Energy bounds for the spin-½ Heisenberg chain with period-doubling bonds

An infinite chain has spins Sₙ of length ½ (ħ = 1). A bond of type A adds Sₙ·Sₙ₊₁ to H, and one of type B adds 0.5 Sₙ·Sₙ₊₁. The letters are those of the infinite word that A → AB, B → AA generates. Bound the ground-state energy per site, e.

Bounds are rounded outwards (lower ones down, upper ones up). Gaps come from the printed bounds.

The word begins ABAAABABABAAABAAABAAABAB. The letter counts transform by [[1, 2], [1, 0]], with leading eigenvalue 2, so A and B have frequencies 2/3 and 1/3. Counting longer words in the substituted ones gives theirs likewise. Share each term equally among the windows of three spins that hold it. H is the sum of the windows' operators, so e is at least the mean of their lowest levels.

bonds | frequency | operator | lowest level
AA | 1/3 | 0.5 S₁·S₂ + 0.5 S₂·S₃ | −0.5
AB | 1/3 | 0.5 S₁·S₂ + 0.25 S₂·S₃ | −(3 + 2√3)/16 ≈ −0.40401
BA | 1/3 | 0.25 S₁·S₂ + 0.5 S₂·S₃ | −(3 + 2√3)/16 ≈ −0.40401

So e ≥ −0.4361.

On four spins equal shares give −0.4579. Shares may depend on the word, if they still add up along the chain. These optimized and rounded ones do better:

bonds | frequency | operator | lowest level
AAA | 1/6 | 0.25 S₁·S₂ + 0.5 S₂·S₃ + 0.25 S₃·S₄ | −0.5
AAB | 1/6 | 0.25 S₁·S₂ + 0.75 S₂·S₃ + 0.25 S₃·S₄ | −(5 + 2√7)/16 ≈ −0.64322
ABA | 1/3 | 0 | 0
BAA | 1/6 | 0.25 S₁·S₂ + 0.75 S₂·S₃ + 0.25 S₃·S₄ | −(5 + 2√7)/16 ≈ −0.64322
BAB | 1/6 | 0.25 S₁·S₂ + S₂·S₃ + 0.25 S₃·S₄ | −(3 + 2√3)/8 ≈ −0.80801

So e ≥ −0.4325.

On five spins equal shares give −0.4225. These optimized and rounded ones do better:

bonds | frequency | operator | lowest level
AAAB | 1/6 | 0.25 S₁·S₂ + 0.45 S₂·S₃ + 0.6 S₃·S₄ + 0.2 S₄·S₅ | −0.7175
AABA | 1/6 | 0.05 S₁·S₂ + 0.1 S₂·S₃ + 0.05 S₃·S₄ + 0.05 S₄·S₅ | −0.1230
ABAA | 1/6 | 0.05 S₁·S₂ + 0.05 S₂·S₃ + 0.1 S₃·S₄ + 0.05 S₄·S₅ | −0.1230
ABAB | 1/6 | 0.05 S₁·S₂ + 0.15 S₂·S₃ + 0.45 S₃·S₄ + 0.1 S₄·S₅ | −0.3917
BAAA | 1/6 | 0.2 S₁·S₂ + 0.6 S₂·S₃ + 0.45 S₃·S₄ + 0.25 S₄·S₅ | −0.7175
BABA | 1/6 | 0.1 S₁·S₂ + 0.45 S₂·S₃ + 0.15 S₃·S₄ + 0.05 S₄·S₅ | −0.3917

So e ≥ −0.4108.

From above, cut the chain into blocks in symmetrized ground states, so that cut bonds average to zero. For example, open blocks have ground energies −0.750 for A, −0.375 for B, −1.616 for AAA, −1.286 for AAB, −1.526 for ABA and −1.000 for BAB. Optimized cuts give e ≤ −0.37499 for blocks of up to 2 spins, −0.3965 for 4, −0.3984 for 6, −0.4003 for 8, −0.4004 for 10, −0.4015 for 12 and −0.4018 for 14. With up to six, the main blocks are ABAAA (38% of the spins), AAABA (37%) and AAA (17%). After 10 substitutions A and B become blocks of 1024 and 1024 spins that tile the chain with the frequencies of A and B. On them, matrix-product states of bond dimension 16 have energies of at most −413.77 and −413.77, so the mean energy over the mean length gives e ≤ −0.4040.

In the optimized lower bounds below, each window may pass to the next any operator on their common spins, which can beat the shares printed above. A gap is the distance to −0.4040, as a fraction of |e| ≈ 0.4040.

spins | words | equal shares | gap | optimized | gap | time
3 | 3 | −0.4361 | 7.9% | −0.4361 | 7.9% | 0.05 s
4 | 5 | −0.4579 | 13% | −0.431 | 6.7% | 0.1 s
5 | 6 | −0.4225 | 4.6% | −0.4105 | 1.6% | 0.2 s
6 | 8 | −0.430 | 6.4% | −0.4101 | 1.5% | 0.3 s
7 | 10 | −0.417 | 3.2% | −0.4061 | 0.52% | 0.7 s
8 | 11 | −0.419 | 3.7% | −0.4061 | 0.52% | 2 s

Hence −0.4061 ≤ e ≤ −0.4040. The lower bound comes from the optimized windows of seven spins in this table, by a separate certificate that is not printed.